Two bosons and an impurity in a one-dimensional trap

Two identical bosons A of mass 1 and an atom B of mass 1 move on a continuous line, each in a harmonic trap with ħ = ω = 1. Pairs repel by gδ(x − x′), with g(AA) = 2 and g(AB) = 3. E is the lowest level of odd parity of the internal motion, without the centre of mass's ½.

Bounds are rounded outwards (lower ones down, upper ones up). Gaps come from the printed numbers.

In mass-scaled coordinates this is a plane oscillator, where a pair of reduced mass μ makes a δ line of strength γ = g√μ: 2√(1/2) = 1.4142 for AA and 3√(1/2) = 2.1213 for AB. Each ordering fills a wedge of angle φ, with cos²φ = (1/2) × (1/2)/1² = 1/4 (60.00°) for AAB and cos²φ = (1/2) × (1/2)/1² = 1/4 (60.00°) for ABA. Free levels are 2, 4, 4, 6, 6, 6, 8, 8, …, and hard cores on all three pairs give 1 + 180°/60.00° in AAB, so 2 ≤ E ≤ 4.

In the free state with (1, 0) quanta along and across AA, √π V = 1.4142 + 2 × 2.1213 × 1/4 ≈ 2.475, so first order estimates 2 + 2.475/√π = 3.396.

Weinstein weakens each line by letting it act on only n Hermite modes. With G their free resolvent, each negative eigenvalue of 1/γ + G(ε) is a level lifted above ε. Take ε = 2.87 and the mode x exp(−x²/2), which leaves 1.37 for the motion across. On one line G = Γ(−0.435)/2Γ(0.065) = −0.1218. Between lines whose directions differ by θ, √π G = Σⱼ C(2j, j) 4⁻ʲ cos²ʲ⁻¹θ (cos²θ − 2j sin²θ)/(2j + 2 − ε):
AA and AB, θ = 60.00°: √(1/4) × [−1/0.87 − (5/8)/1.13 − (33/128)/3.13 − (85/1024)/5.13 − 0.0246/7.13 + …], so the whole series gives G = −0.5093
AB and the other AB, θ = 180° − 60.00°: −√(1/4) × [−1/0.87 − (5/8)/1.13 − (33/128)/3.13 − (85/1024)/5.13 − 0.0246/7.13 + …], so G = 0.5093.
On AA and the normalized sum of the AB modes (whose coupling to AA gains √2), 1/γ + G = [[0.7071 − 0.1218, −0.7203], [−0.7203, 0.4714 − 0.1218 + 0.5093]], with eigenvalues −0.011 and 1.46. Of one free level under 2.87, none can stay, so E ≥ 2.87. At 2.92, [[0.634, −0.706], [−0.706, 0.898]] lifts zero of one, too few.

Rayleigh–Ritz with polynomials in each wedge's polar coordinates gives upper bounds. Gaps are relative to the shift from 2, about 0.898.
n | trial functions | lower | upper | gap | time
1 | 4 | 2.87 | 3.07 | 22% | 70 ms
2 | 12 | 2.8963 | 2.8995 | 0.36% | 80 ms
4 | 40 | 2.89784 | 2.89807 | 0.026% | 90 ms
8 | 84 | 2.898033 | 2.898065 | 0.0036% | 0.12 s
16 | 180 | 2.8980597 | 2.8980647 | 0.00056% | 0.21 s
32 | 288 | 2.89806383 | 2.89806465 | 9.1×10⁻⁵% | 0.80 s
So 2.89806383 ≤ E ≤ 2.89806465. Eight modes give 2.279 without AA (whose trial ⟨V⟩ is 0.379) and 2.487 without AB (whose trial ⟨V⟩ is 0.174).

The same methods enclose the other low levels of this symmetry.
level | free | bounds (lower at n = 8) | all cores hard
second | 4 | [4.80477, 4.80488] | 3 + 180°/60.00° ≈ 6.000 in AAB
third | 4 | [5.316670, 5.316672] | 1 + 360°/60.00° ≈ 7.000 in AAB
fourth | 6 | [6.475418, 6.475423] | 1 + 360°/60.00° ≈ 7.000 in ABA
fifth | 6 | [6.74200, 6.74224] | 5 + 180°/60.00° ≈ 8.000 in AAB
sixth | 6 | [7.243657, 7.243666] | 3 + 360°/60.00° ≈ 9.000 in AAB

Scaling all couplings:
g(AA), g(AB) | lower at n = 16 | upper
0.2, 0.3 | 2.1328718 | 2.1328719
1, 1.5 | 2.5517388 | 2.5517403
4, 6 | 3.280922 | 3.280933
20, 30 | 3.825514 | 3.825527